Beyond T2 with three-electron density matrices: nitromethane (CH₃NO₂) with N–O at 1.5 Å, (8e, 7o)

The model geometry is Cs, with these bond lengths in Å: C–N 1.49; each N–O 1.21; C–H1, C–H3 1.09; C–H2 1.09. Angles: O1–N–C 117°, H2–C–N 107°, H1–C–N 108°. Dihedrals: H2–C–N–O1 −89°, H1–C–N–O1 30°, H3–C–N–O1 152°. From there N–O1 and N–O2 are set to 1.5 Å, the pieces moving rigidly. H is the Coulomb Hamiltonian of 8 electrons in the 7 natural orbitals of a ¹A′ CASSCF/def2-SVP solution, with 12 inner orbitals (8 a′, 4 a″) kept full. This finite model is defined by its integrals in double precision, and its lower bounds say nothing about the continuum.

Orbitals (Cs labels; main atomic weights):
1 (a′): σ(N–O); O 2p 43%, N 2p 30%
2 (a′): π(N–O); N 2p 58%, O 2p 41%
3 (a″): σ(N–O); O 2p 58%, N 2p 40%
4 (a″): nonbonding; O 2p 100%
5 (a′): π*(N–O); O 2p 58%, N 2p 39%
6 (a′): σ*(N–O); O 2p 56%, N 2s 22%
7 (a″): σ*(N–O); N 2p 49%, O 2p 42%

The determinant Φ with occupations |2222000⟩ lies at −243.2581 hartree. E is H's lowest singlet eigenvalue, in millihartree (mEh) from there, and −E will be called the correlation energy. How much of the gap that the two-electron conditions leave do the four three-electron conditions close, and which of them matter?

Energy bounds are rounded outwards (lower ones down, upper ones up). The gaps and percentages that follow come from the printed numbers, except the last sentence's shares, which are rounded to add up to 100%.

⟨H⟩ is linear in the one- and two-electron density matrices (the moments), so its minimum under conditions that every state obeys is a lower bound, here certified in interval arithmetic. The minimizing moments are called the optimum. With annihilators a, occupations n = a†a and their total N, ⟨B†B⟩ ≥ 0 for any linear combination B of monomials aa (D), a†a† (Q) or a†a (G). For aaa (T1) or a†aa (T2), the three-electron terms cancel in ⟨B†B + BB†⟩ ≥ 0. The moments are spin-invariant, and obey the sum rules ⟨X(N − 8)⟩ = ⟨XS_z⟩ = 0 for X = 1 or a†a.

Full CI (254 ¹A′ functions) gives a state Ψ with the leading weights |2222000⟩ 0.808, |2220200⟩ 0.077, |2211110⟩ 0.021, |2112101⟩ 0.015, |1212011⟩ 0.012, |1122110⟩ 0.012. Ψ proves E ≤ −241.7173 and is numerically exact, so a lower bound's gap to that is its own slack. With two-electron moments alone:
conditions | E ≥ | gap | gap over −E | seconds
DQG | −267.8 | 26.0827 | 11% | 0.1
DQG+T1 | −254.82 | 13.1027 | 5.4% | 0.3
DQG+T1+T2 | −245.92 | 4.2027 | 1.7% | 1.8

T1 and T2 each ask only that a sum of two squares be positive. With three-electron moments as further unknowns, each square can be held positive alone: ⟨B†B⟩ ≥ 0 for B of type aaa (D3) and a†a†a† (Q3), which add up to T1, and a†aa (E3) and a†a†a (F3), which add up to T2. The sum rules, now also with X = a†a†aa, tie the 56 electron triples to the 28 pairs. The unknowns grow from 353 to 3,871, and the new conditions are matrices of these sizes, by spatial symmetry.
operators | a′ | a″
D3, Q3, spin 1/2 | 56 | 56
D3, Q3, spin 3/2 | 16 | 19
E3, F3, spin 1/2 | 172 | 171
E3, F3, spin 3/2 | 72 | 75

Each line below adds some of them to DQG+T1+T2. An eigenvalue is the least value of a condition's mean square over B with coefficients of norm 1, and the last column has those below −10⁻⁵ of the conditions left out, at the optimum found. That optimum is uncertified. Its three-electron moments do not enter ⟨H⟩ and need not be unique, so one violated inequality can sometimes be mended at no cost, even where the whole condition cannot.
added | E ≥ | gap over −E | share of the DQG+T1+T2 gap closed | seconds | eigenvalues
D3 and Q3 | −245.92 | 1.7% | 0% | 39 | E3 −0.015, F3 −0.015
E3 | −243.73 | 0.83% | 52% | 38 | Q3 −0.0032, F3 −0.0052
F3 | −242.156 | 0.18% | 90% | 39 | D3 −0.00059, Q3 −0.00014, E3 −0.0013
E3 and F3 | −241.932 | 0.089% | 95% | 49 | Q3 −0.00012
all four | −241.8952 | 0.074% | 96% | 54 | –

With D3 and Q3, the optimum violates F3, for example on orbitals 3 [σ(N–O)], 4 [nonbonding], 5 [π*(N–O)] and 7 [σ*(N–O)]. Take B₁ = a†₅↑a†₅↓a₄↓, B₂ = a†₃↑a†₄↑a₇↑ and B₃ = a†₃↓a†₄↑a₇↓.
rounded mean of | Ψ | optimum
B₁†B₁ = n₄↓(1−n₅↑)(1−n₅↓) = n₄↓ − n₄↓n₅↑ − n₄↓n₅↓ + n₄↓n₅↑n₅↓ | 0.8385 | 0.8333
B₂†B₂ = (1−n₃↑)(1−n₄↑)n₇↑ | 0.0023 | 0.0020
B₃†B₃ = (1−n₃↓)(1−n₄↑)n₇↓ | 0.0022 | 0.0016
B₁†B₂ = a†₄↓a₅↓a₅↑a†₃↑a†₄↑a₇↑ = a†₃↑a†₄↑a†₄↓a₇↑a₅↓a₅↑ | −0.0262 | −0.0346
B₁†B₃ = a†₄↓a₅↓a₅↑a†₃↓a†₄↑a₇↓ = a†₃↓a†₄↑a†₄↓a₇↓a₅↓a₅↑ | −0.0262 | −0.0346
B₂†B₃ = −(1−n₄↑)a†₃↓a†₇↑a₇↓a₃↑ | 0.0007 | −0.0002
For B = B₁ + 8B₂ + 9B₃, the last column gives ⟨B†B⟩ = 0.8333 + 64×0.0020 + 81×0.0016 − 16×0.0346 − 18×0.0346 − 144×0.0002 = −0.1143, against 0.3739 in Ψ. T2 lets this pass, because the optimum's ⟨BB†⟩ is about 126, which makes up for it. Imposing this 3×3 block alone gains next to nothing.

With E3, the optimum violates F3, for example on orbitals 2 [π(N–O)] and 4 [nonbonding]. For B = a†₂↑a†₄↑a₄↓, B†B = (1−n₂↑)(1−n₄↑)n₄↓ = n₄↓ − n₂↑n₄↓ − n₄↑n₄↓ + n₂↑n₄↑n₄↓ has the mean 0.0001 in Ψ, but −0.0003 in that optimum. T2 lets this pass, because the optimum's ⟨BB†⟩ is about 0.015, which makes up for it. Imposing this inequality alone gains next to nothing.

The optima can be compared with Ψ. In this selection, n with no arrow counts both spins, and S is an orbital's spin.
rounded mean of | Ψ | all four | DQG+T1+T2 | DQG
n₁ | 1.943 | 1.943 | 1.938 | 1.930
n₂ | 1.938 | 1.938 | 1.934 | 1.913
n₃ | 1.911 | 1.911 | 1.904 | 1.898
n₄ | 1.792 | 1.792 | 1.790 | 1.778
n₅ | 0.266 | 0.267 | 0.272 | 0.282
n₆ | 0.090 | 0.091 | 0.099 | 0.123
n₇ | 0.059 | 0.059 | 0.064 | 0.076
a†₅↑a†₅↓a₄↓a₄↑ | −0.261 | −0.261 | −0.255 | −0.270
a†₅↑a†₅↓a₂↓a₂↑ | −0.094 | −0.093 | −0.094 | −0.117
a†₆↑a†₆↓a₁↓a₁↑ | −0.084 | −0.084 | −0.089 | −0.114
S₄·S₅ | −0.018 | −0.018 | −0.019 | −0.016
S₂·S₅ | −0.017 | −0.017 | −0.017 | −0.008

So −241.8952 ≤ E ≤ −241.7173. The three-electron conditions divide the gap by about 4.2027/0.1779 = 24, for 30 times the run time. What is left is the sum of the certificate's squares in Ψ. In the one found, before rounding, F3 holds 62%, E3 holds 27% and Q3 holds 11%.